Sums of squares for a spin-½ chain with XIX, XZ and X terms

Each site n ∈ ℤ has a spin ½, with Pauli matrices Xₙ, Yₙ, Zₙ, and

H = Σₙ [−XₙXₙ₊₂ − 2 XₙZₙ₊₁ + 1.5 Xₙ].

Bound the ground-state energy per site, e, by writing H as a constant plus squares.

Bounds are rounded outwards (lower ones down, upper ones up), but values after ≈ are rounded to the nearest. Gaps come from the printed numbers, unless stated otherwise.

Term by term, e ≥ −4.5. Anticommuting terms do better: (−2X₁Z₂ + 1.5X₂)² = 6.25, which leaves −X₁X₃, so e ≥ −2.5 − 1 = −3.5.

A square A†A has a nonnegative mean, and a Pauli string's lies in [−1, 1]. Write ≃ for equality once summed over translates.
A = 7 + 4X₃ − 4X₂Z₃ − 2X₁X₃ has A†A = 85 − 16X₁ + 56X₃ − 56X₂Z₃ − 28X₁X₃ ≃ 85 + 40X₁ − 56X₁Z₂ − 28X₁X₃.
The summand of H is then ≃ (1/28) A†A − 85/28 + (1/14) X₁, so e ≥ −85/28 − 1/14 = −87/28 ≈ −3.1071.

A better choice:
B = 7 + 2X₂ − 3X₁Z₂ − 2X₃Z₄ − 4X₂X₄ has B†B = 82 + 28X₂ − 16X₄ − 42X₁Z₂ − 28X₃Z₄ − 56X₂X₄ − 8X₂X₃Z₄ + 12X₁Z₂X₃Z₄ ≃ 82 + 12X₁ − 70X₁Z₂ − 56X₁X₃ − 8X₁X₂Z₃ + 12X₁Z₂X₃Z₄.
C = 9X₂ − 11iY₃ − 12Z₃ + 3iX₁Y₂ + 2X₃Z₄ + 2X₁Z₃ has C†C = 363 − 48X₁ + 264X₃ − 54X₁Z₂ − 216X₂Z₃ + 44Z₃Z₄ − 44X₁X₃ + 36X₁X₂Z₃ − 66X₁Y₂Y₃ + 36X₂X₃Z₄ ≃ 363 + 216X₁ − 270X₁Z₂ + 44Z₁Z₂ − 44X₁X₃ + 72X₁X₂Z₃ − 66X₁Y₂Y₃.
D = X₂ + iY₃ + 4iX₁Y₂ + 4X₁Z₂ − X₃Z₄ − X₁Z₃ has D†D = 36 + 32X₂ − 8X₁Z₂ − 8Z₂Z₃ + 2Z₃Z₄ − 2X₁X₃ − 2X₁X₂Z₃ + 8X₁Y₂Y₃ − 2X₂X₃Z₄ − 8X₁Z₂X₃Z₄ ≃ 36 + 32X₁ − 8X₁Z₂ − 6Z₁Z₂ − 2X₁X₃ − 4X₁X₂Z₃ + 8X₁Y₂Y₃ − 8X₁Z₂X₃Z₄.
The summand of H is then ≃ 0.0148 B†B + 0.00287 C†C + 0.022 D†D − 3.04741 − 0.00152 X₁ − 0.0131 X₁Z₂ + 0.00572 Z₁Z₂ − 0.00092 X₁X₃ − 0.00024 X₁X₂Z₃ + 0.01342 X₁Y₂Y₃ − 0.0016 X₁Z₂X₃Z₄, so e ≥ −3.08393, after subtracting the sizes of the leftover strings.

Matrix-product states of bond dimension χ give e ≤ −2.99162 (χ = 2) and −2.992399 (χ = 4 to 32). From its unrounded means, the best has ⟨B†B⟩ = 2.08, ⟨C†C⟩ = 4.1 and ⟨D†D⟩ = 0.844. With their weights these contribute 0.0308 + 0.0118 + 0.0186 = 0.0612 to its excess of about 0.0915 over −3.08393, and the leftover strings the rest. The best product state found has −2.948048, which puts the correlation energy at about 0.044351. Gaps to −2.992399 below are fractions of that.

A semidefinite program finds the best squares built from all strings, of limited length, in a window of sites, with leftover terms of H bounded by their size:

most factors | most sites spanned | window | strings | e ≥ | gap | time
1 | 1 | 4 | 13 | −3.355 | 818% | 0.02 s
1 | 1 | 12 | 37 | −3.351 | 809% | 0.03 s
2 | 2 | 4 | 40 | −3.004 | 26% | 0.04 s
2 | 2 | 10 | 112 | −2.9936 | 2.7% | 0.4 s
2 | 3 | 6 | 100 | −2.99309 | 1.6% | 0.3 s
3 | 3 | 4 | 112 | −3.004 | 26% | 0.2 s
3 | 3 | 6 | 208 | −2.99308 | 1.5% | 3 s
2 | 3 | 10 | 184 | −2.992444 | 0.10% | 3 s

So −2.992444 ≤ e ≤ −2.992399. The lower bound comes from the row (2, 3, 10), by a separate certificate that is not printed. The row (2, 3, 6) falls from −2.99309 to −2.99312 when the squares may not use Yₙ anywhere, −2.99312 without ZₙZₙ₊₁ and −2.99312 without Zₙ. Dropping Xₙ, the identity, ZₙYₙ₊₁, YₙYₙ₊₁ or YₙZₙ₊₁ alone widens its unrounded gap by under 4%. Other strings, which it uses no more than these, were not tested.

uncertified mean | best row's optimum | trial state
XₙXₙ₊₂ | 0.799 | 0.799
XₙZₙ₊₁ | 0.431 | 0.431
Xₙ | −0.887 | −0.888
ZₙZₙ₊₁ | 0.092 | 0.092
XₙXₙ₊₁Zₙ₊₂ | −0.365 | −0.365
XₙYₙ₊₁Yₙ₊₂ | −0.100 | −0.100
XₙZₙ₊₁Xₙ₊₂Zₙ₊₃ | 0.228 | 0.227